Temple's bound for H₇⁶⁺ as a piece of the face-centred cubic lattice

Nuclei 1–7, each of charge 1, are fixed at (0,1,2), (1,0,2), (1,1,1), (1,2,0), (2,2,1), (2,3,2) and (3,2,2), in units of 1.5/√2. An electron in ℝ³, at distances r₁, …, r₇ from them, has H = −½Δ − 1/r₁ − … − 1/r₇ in atomic units. We enclose its ground energy E from a trial function's mean ⟨H⟩ and variance σ².

Bounds are rounded outwards (lower ones down, upper ones up), and gaps come from the printed numbers. Each basis's ⟨H⟩ and Eckart's numerator are rounded up, and ρ and Eckart's denominator down.

The point group Cs makes the sites within {1,6}, {2,7} and {3,5} equivalent. The distances, which the sums use unrounded, are
site | to 1 | to 2 | to 3 | to 4 | to 5 | to 6 | to 7 | others' charge/distance, summed | ⟨H⟩ in its 1s orbital
1 | 0 | 1.5 | 1.5 | 2.60 | 2.60 | 3 | 3.35 | 2.73 | −3.05
2 | 1.5 | 0 | 1.5 | 3 | 2.60 | 3.35 | 3 | 2.68 | −3.00
3 | 1.5 | 1.5 | 0 | 1.5 | 1.5 | 2.60 | 2.60 | 3.44 | −3.59
4 | 2.60 | 3 | 1.5 | 0 | 1.5 | 2.60 | 3 | 2.77 | −3.08

The ground state has no node, so the group leaves it unchanged, and all trial functions below are invariant too. If ρ is at most the next level of that symmetry, then ⟨(H−E)(H−ρ)⟩ ≥ 0, so E ≥ ⟨H⟩ − σ²/(ρ − ⟨H⟩) once ⟨H⟩ < ρ. Birman–Schwinger with N Sturmian shells on each of the 7 sites and a bounded tail certifies these floors under the first three such levels:
N | lowest | second | third | time
2 | −4.98 | −4.65 | −4.43 | 30 ms
4 | −4.11 | −3.25 | −2.92 | 40 ms
6 | −4.07 | −3.13 | −2.81 | 0.1 s
8 | −4.06 | −3.12 | −2.80 | 1.0 s
10 | −4.051 | −3.107 | −2.788 | 3.5 s
So take ρ = −3.11.

As a first trial function u, add up
3e^(−1.5rᵢ²) for i = 1,6;
−e^(−0.2rᵢ²) + 2e^(−1.5rᵢ²) for i = 2,7;
2e^(−0.2rᵢ²) + 10e^(−1.5rᵢ²) for i = 3,5;
−e^(−0.2r₄²) + 4e^(−1.5r₄²).
With T = −½Δ and V = T − H, normalized u has ⟨T⟩ = 1.029, ⟨V⟩ = 4.939, ‖Tu‖² = 2.74, 2⟨Tu,Vu⟩ = 12.62 and ⟨V²⟩ = 26.38. So ⟨H⟩ is in [−3.910, −3.909] and σ² = ‖Hu‖² − ⟨H⟩² ≈ 2.74 − 12.62 + 26.38 − 15.29, from unrounded integrals, is at most 1.22, which gives E ≥ −3.910 − 1.22/0.799 ≥ −5.44.

Now give each site Gaussians with exponents 0.04×2.5ʲ, j = 0–31 for s, 1–10 for p, 1–6 for d and 2–4 for f, and keep their combinations of that symmetry; the interval integrals take 18 s. Temple uses the Ritz vector, and Lehmann's bound is Temple's maximized over the basis, which grows in j or in angular momentum, whichever gives the smaller σ². The split is the percentage of σ² within 0.1 of a site, from 0.1 to 1, and beyond 1 (uncertified).
basis | size | ⟨H⟩ | σ² ≤ | split | Temple | Lehmann | its gap/(−E)
s, j≤3 | 16 | −3.947 | 0.869 | 37/52/11 | −4.99 | −4.92 | 24%
s, j≤6 | 28 | −4.006 | 0.470 | 69/24/7 | −4.54 | −4.49 | 12%
s, j≤10 | 44 | −4.008 | 0.175 | 39/42/19 | −4.21 | −4.20 | 4.7%
sp, j≤10 | 154 | −4.0466 | 0.0713 | 92/6/2 | −4.123 | −4.121 | 1.8%
sp, j≤15 | 174 | −4.0466 | 0.0129 | 58/32/10 | −4.061 | −4.060 | 0.33%
sp, j≤20 | 194 | −4.04669 | 0.00642 | 16/64/20 | −4.0536 | −4.0526 | 0.15%
spd, j≤20 | 302 | −4.047395 | 0.000924 | 77/19/4 | −4.04839 | −4.04832 | 0.023%
spd, j≤25 | 322 | −4.047395 | 0.000309 | 32/56/12 | −4.04773 | −4.04766 | 0.0065%
spdf, j≤25 | 397 | −4.047404 | 0.000122 | 61/29/10 | −4.04754 | −4.04753 | 0.0031%
spdf, j≤31 | 421 | −4.0474041 | 5.50×10⁻⁵ | 14/63/23 | −4.047463 | −4.047456 | 0.0013%
In the last row Temple's bound is 5.50×10⁻⁵/0.937 ≈ 5.9×10⁻⁵ under ⟨H⟩, and beats the Sturmian floor −4.051.

Raising the top exponent from 381 to 37253 divides σ² by 5.5 and lifts Temple's bound by 0.062, while the unrounded ⟨H⟩ moves by 6×10⁻⁶. A missing cusp costs variance in proportion to (charge × ψ)² at the site. The best ψ has |ψ| = 0.18 at {1,6}, |ψ| = 0.17 at {2,7}, |ψ| = 0.53 at {3,5} and |ψ| = 0.25 at {4}, which, counting every site, predicts shares of 9%, 8%, 75% and 8%; within 0.1 of the sites, the row sp, j≤10 has 9%, 8%, 75% and 8%.

Leaving out some of the 421 functions moves the two unrounded bounds as follows:
left out | ⟨H⟩ rises by | Lehmann falls by
j>10 | 6.5×10⁻⁶ | 0.068
exponents up to 0.1 | 3.3×10⁻⁸ | 3.0×10⁻⁷
p | 0.00088 | 0.011
d | 0.00029 | 0.0027
f | 8.3×10⁻⁶ | 0.00013
those on {1,6} | 0.0036 | 0.0053
those on {2,7} | 0.0028 | 0.0032
those on {3,5} | 0.034 | 0.16
those on {4} | 0.0028 | 0.0026

The second level's floor from N = 2, −4.65, is under E itself and can't serve as ρ. With ρ = −3.25 from N = 4, Temple's last gap would be 6.9×10⁻⁵ in place of 5.9×10⁻⁵. Ignoring symmetry, ρ couldn't exceed the first excited level, about −3.440 (uncertified), which would widen the gap at least 1.5-fold. Lehmann's method with two levels under ρ = −2.79 gives E ≥ −4.047443. Its floor for the second level of this symmetry, with the second Ritz value, puts that level in [−3.10142, −3.10128], which is [0.94598, 0.94617] above E. By Eckart's inequality, at most (⟨H⟩ − E)/(ρ − E) ≤ 3.9×10⁻⁵/0.937 ≤ 4.2×10⁻⁵ of the last Ritz vector's squared norm lies outside the true state. Altogether −4.047443 ≤ E ≤ −4.0474041.